An acceptor in a spherical valence band without spin–orbit coupling in an exchange field

The Luttinger parameters are γ₁ = 1 and γ₂ = γ₃ = 0.3. With spin-1 matrices J, in effective atomic units, H = 1.1p² − 0.9(p·J)² − 0.05J_z − 1/r. Enclose E, the lowest level with F_z = L_z + J_z = 1 and even parity, in the 3D continuum.

Bounds are rounded outwards (lower ones down, upper ones up), and each ε up to which W ≥ 0 is proved is rounded down. Gaps and percentages come from the printed numbers.

The bands' inverse masses are 0.4 and 2.2. At p = 0 the states J_z = 1, 0, −1 have energies −0.05, 0 and 0.05, so the lowest edge is E₀ = −0.05. The kinetic energy is ½p·Gp for a 9×9 matrix G, whose symmetric choice has eigenvalues −0.5 (×3), 1.3 (×5) and 4. The momenta commute, so 0.9iε_abc J_c can be added to G_ab for free, which makes them 0.4 (×8) and 5.8.

The kinetic energy is at least 0.2p², and the sector's lowest Coulomb level has n = 1, so E ≥ −1/(2·0.4·1²) − 0.05 ≥ −1.3000. From above, the trial function e^(−λr) with nℓ, m, spin = 1s, 0, 1 has ⟨H⟩ = 0.5λ² − λ − 0.05, and λ = 1 gives E ≤ −0.55.

To prove E ≥ ε, show that H − ε has no negative eigenvalue. For a share t of the kinetic energy, write H − ε = [t(p² + λ²)/2 − 1/r] + W. The bracket is diagonal in the Sturmians, which are Coulomb functions with the common exponent λ and ⟨1/r⟩ = 1. Its entries are tλn − 1, with n = radial nodes + ℓ + 1, so only the first few are negative. W is a sum of squares ‖Xψ‖². Projecting each Xψ on a few Sturmians can only lower it, and leaves a finite matrix (Bazley–Fox).

Take t = 0.39, λ = 2.2 and ε = −0.9939, so that W = ½p·(G − 0.39)p + diag(0.0001, 0.0501, 0.1001). Drop the last term, which is positive. Let c₁ to c₁₀ be ψ's coefficients on (nℓ, m, spin) = (1s, 0, 1), (2s, 0, 1), (3s, 0, 1), (3d, 2, −1), (3d, 1, 0), (3d, 0, 1), (4s, 0, 1), (4d, 2, −1), (4d, 1, 0), (4d, 0, 1). The bracket is nonnegative on all others, and on these it gives
  −0.142c₁² + 0.716c₂² + 1.574c₃² + 1.574c₄² + 1.574c₅² + 1.574c₆² + 2.432c₇² + 2.432c₈² + 2.432c₉² + 2.432c₁₀².
Projected on n ≤ 3, the term in p·(G − t)p adds
  0.6039(c₁ + (√2/3)c₂ − (√3/3)c₃ + (120/61)c₄ − (60√2/61)c₅ + (20√6/61)c₆ − (1/3)c₇ + (20√6/61)c₈ − (20√3/61)c₉ + (20/61)c₁₀)²
  + 0.6710(c₂ − (√2/2)c₇ + (60√3/61)c₈ − (30√6/61)c₉ + (30√2/61)c₁₀)²
  + 0.05215(c₄ − 0.5281c₅ + 0.3049c₆ + (√6/6)c₈ − 0.2156c₉ + 0.1245c₁₀)²
  + 0.01813(c₅ − 0.1570c₆ + (√6/6)c₉ − 0.06409c₁₀)²
  + 0.01440(c₆ + (√6/6)c₁₀)²
  + 0.04346(c₈ − 0.5281c₉ + 0.3049c₁₀)²
  + 0.01511(c₉ − 0.1570c₁₀)²
  + 0.01200(c₁₀)².
The sum has the diagonal 0.462, 1.52, 1.78, 3.96, 2.78, 1.98, 2.83, 4.82, 3.63, 2.84. Eliminating c₁₀ down to c₁ gives the pivots 2.84, 3.47, 3.89, 2.59, 1.94, 2.45, 2.71, 1.63, 0.999, 0.025. With no negative pivots, E ≥ −0.9939.

Now every square is projected on n ≤ N + 1 and ℓ ≤ max ℓ + 1. The upper bound is Rayleigh–Ritz's on n ≤ N, with its own λ, and both are checked in interval arithmetic.
N | max ℓ | functions | λ | t | lower | upper | gap/binding | seconds, given λ
1 | 0 | 1 | 2.1 | 0.398 | −0.959 | −0.55 | 0.48 | 0.1
2 | 1 | 2 | 2.1 | 0.398 | −0.938 | −0.55 | 0.45 | 0.1
3 | 2 | 6 | 2.1 | 0.39 | −0.921 | −0.885 | 0.042 | 0.1
5 | 4 | 17 | 2.1 | 0.39 | −0.9142 | −0.9053 | 0.010 | 0.2
7 | 5 | 31 | 2.1 | 0.39 | −0.9121 | −0.9088 | 0.0038 | 0.2
10 | 6 | 64 | 2.1 | 0.39 | −0.91097 | −0.90966 | 0.0015 | 0.2
14 | 7 | 104 | 2.1 | 0.39 | −0.91049 | −0.91005 | 5.1e-4 | 0.2
20 | 8 | 200 | 2.1 | 0.39 | −0.91028 | −0.910122 | 1.8e-4 | 0.3
28 | 10 | 358 | 2.1 | 0.39 | −0.910193 | −0.910135 | 6.7e-5 | 0.7
40 | 13 | 634 | 2.1 | 0.39 | −0.910159 | −0.910137 | 2.6e-5 | 2
The binding energy obeys 0.860137 ≤ E₀ − E ≤ 0.860159, and relative gaps use its lower end. The earlier lower bounds fall short of the best upper one by 45% (heaviest mass) and 9.7% (the worked projection).

Keeping only the lowest angular momenta, at N = 20 and the same λ, with t searched afresh:
max ℓ | its weight in ψ at N = 40 (uncertified) | lower | upper
0 | 0.8580 | −0.923 | −0.54
2 | 0.1419 | −0.91028 | −0.910122
4 | 1.6e-8 | −0.91028 | −0.910122
6 | <1e-12 | −0.91028 | −0.910122

At N = 20 and λ = 2.1, a small t leaves more Sturmians with tλn < 1, and a large t makes W ≥ 0 fail sooner:
t | 1/(tλ) | W ≥ 0 is proved up to ε = | lower
0.04 | 11.9 | −0.1382 | −0.932
0.1 | 4.76 | −0.2705 | −0.9124
0.2 | 2.38 | −0.4910 | −0.91091
0.39 | 1.22 | −0.9100 | −0.91028

The best Ritz function's moments (uncertified), with the first trial's in brackets, are ⟨1/r⟩ ≈ 1.74 (1.00), ⟨r⟩ ≈ 0.919 (1.50), ⟨p²⟩ ≈ 3.90 (1.00), ⟨J_z⟩ ≈ 0.794 (1.00) and ⟨J_z²⟩ ≈ 0.955 (1.00).

Other levels, bounded the same way:
sector | level | lower | upper | level − E ≥ | ≤
F_z = 0, even | 1 | −0.87116 | −0.87109 | 0.03897 | 0.03907
F_z = 1, odd | 1 | −0.34186 | −0.34184 | 0.56827 | 0.56832
F_z = 0, odd | 1 | −0.32075 | −0.32073 | 0.58938 | 0.58943

The sector's lowest level of H + gJ_z is concave in g, and its slope is the mean ⟨J_z⟩. So the chords between lower bounds at ±g and E ≤ −0.910137 enclose that mean.
g | lower at g | lower at −g | mean ≥ | ≤
0.01 | −0.902238 | −0.918113 | 0.7899 | 0.7976
0.002 | −0.908572 | −0.911749 | 0.782 | 0.806
0.0002 | −0.910000 | −0.910317 | 0.68 | 0.90